Gap of a frustration-free condensate with 3 modes

N bosons with annihilators a, b, c have the Hamiltonian H/N, where H = 2B₁†B₁ + B₂†B₂ + B₃†B₃ + 2B₄†B₄ + B₅†B₅ and
B₁ = 2a² − ac
B₂ = 4a² − bc
B₃ = 4a² − c²
B₄ = 2ab − b²
B₅ = b² − c²
Bound the least nonzero level Δ as N → ∞.

All bounds are rounded outwards (lower ones down, upper ones up). The percentage width comes from the printed bounds.

H is a sum of positive terms hᵢⱼ, one for each pair of particles. On monomials in the creation operators it acts by differentiation, and is an integer matrix. Two particles: H = [[80,0,−4,0,−4,−8], [0,8,0,−8,0,0], [−8,0,2,0,0,0], [0,−4,0,6,0,−2], [−8,0,0,0,1,0], [−8,0,0,−2,0,4]] on a²,ab,ac,b²,bc,c². So a pair term has norm at most 81.624.

Upper bounds. A condensate φ on which every B vanishes has zero energy. Move one boson to an eigenvector of the weighted sum of ∇B∇Bᵀ/|φ|². That state is an eigenstate of H/N up to an error of order 1/√N, so each nonzero eigenvalue x is at least Δ. For example, by amplitudes a:b:c,
1:2:2 has [[168,−32,−52], [−32,28,−12], [−52,−12,38]]/9, x(9x² − 234x + 920) = 0, so Δ ≤ (39 − √601)/3 ≤ 4.8283.

Lower bounds. H² sums products of pair terms that coincide (≥ 0), share one particle (T) or are disjoint (R ≥ 0). If T + tR ≥ κH for n particles and some fixed t, averaging over the n-subsets of N particles gives T + tR(n − 3)/(N − 3) ≥ κH(N − 2)/(n − 2). For large N the left side is at most H², so Δ ≥ κ/(n − 2). For n = 3, κ is the least generalized eigenvalue away from the zero mode. On the class of connected states on which H acts:
a³,a²b,a²c,ab²,abc,ac²,b³,b²c,bc²,c³: H = [[240,0,−8,0,−4,−8,0,0,0,0], [0,96,0,−8,−4,0,0,−8,−8,0], [−24,0,84,0,0,−8,0,0,−8,−24], [0,−8,0,22,0,−2,−24,0,0,0], [−24,−8,0,0,11,0,0,−8,0,0], [−24,0,−8,−2,0,8,0,0,0,0], [0,0,0,−8,0,0,18,0,−2,0], [0,−8,0,0,−4,0,0,8,0,−6], [0,−8,−8,0,0,0,−6,0,6,0], [0,0,−8,0,0,0,0,−2,0,12]], T = [[38496,32,−1872,0,−680,−1248,0,32,64,192], [96,2720,64,−832,−68,0,192,−152,−144,48], [−5616,64,968,16,64,48,48,32,−72,−288], [0,−832,16,480,32,−40,−624,64,96,0], [−4080,−136,128,64,116,128,0,−40,0,0], [−3744,0,48,−40,64,168,48,0,0,0], [0,64,16,−208,0,16,312,0,−28,0], [96,−152,32,64,−20,0,0,34,0,−60], [192,−144,−72,96,0,0,−84,0,26,0], [192,16,−96,0,0,0,0,−20,0,96]], κ = −11.28
That proves nothing.

Lower bounds on Δ as n grows. Knabe's version uses only the n-particle gap ε and the pair term's norm, and the other columns are κ/(n − 2):
n | largest matrix | gap ε of H ≥ | Knabe (ε − 81.624)/(n − 2) | t = 0 | t = 1 | t = 100 | seconds
3 | 10 | 2.886 | none | fails (≈ −11) | fails (≈ −11) | fails (≈ −11) | 0.02
4 | 15 | 6.49 | none | fails (≈ −7.3) | fails (≈ −5.0) | 4.58 | 0.02
5 | 21 | 11.49 | none | fails (≈ −5.1) | fails (≈ −1.7) | 4.744 | 0.02
7 | 36 | 25.67 | none | fails (≈ −2.5) | 1.99 | 4.792 | 0.03
10 | 66 | 42.23 | none | fails (≈ −0.71) | 3.88 | 4.808 | 0.03
15 | 136 | 66.47 | none | 0.617 | 4.30 | 4.816 | 0.08
25 | 351 | 114.8 | 1.44 | 1.57 | 4.55 | 4.8220 | 0.6

So 4.8220 ≤ Δ ≤ 4.8283, a width of 0.13% of the upper bound. A worst state (uncertified) at n = 25, t = 100 has mean composition 11:45:44%, against 11:44:44% (100% in all before rounding) for the best condensate above.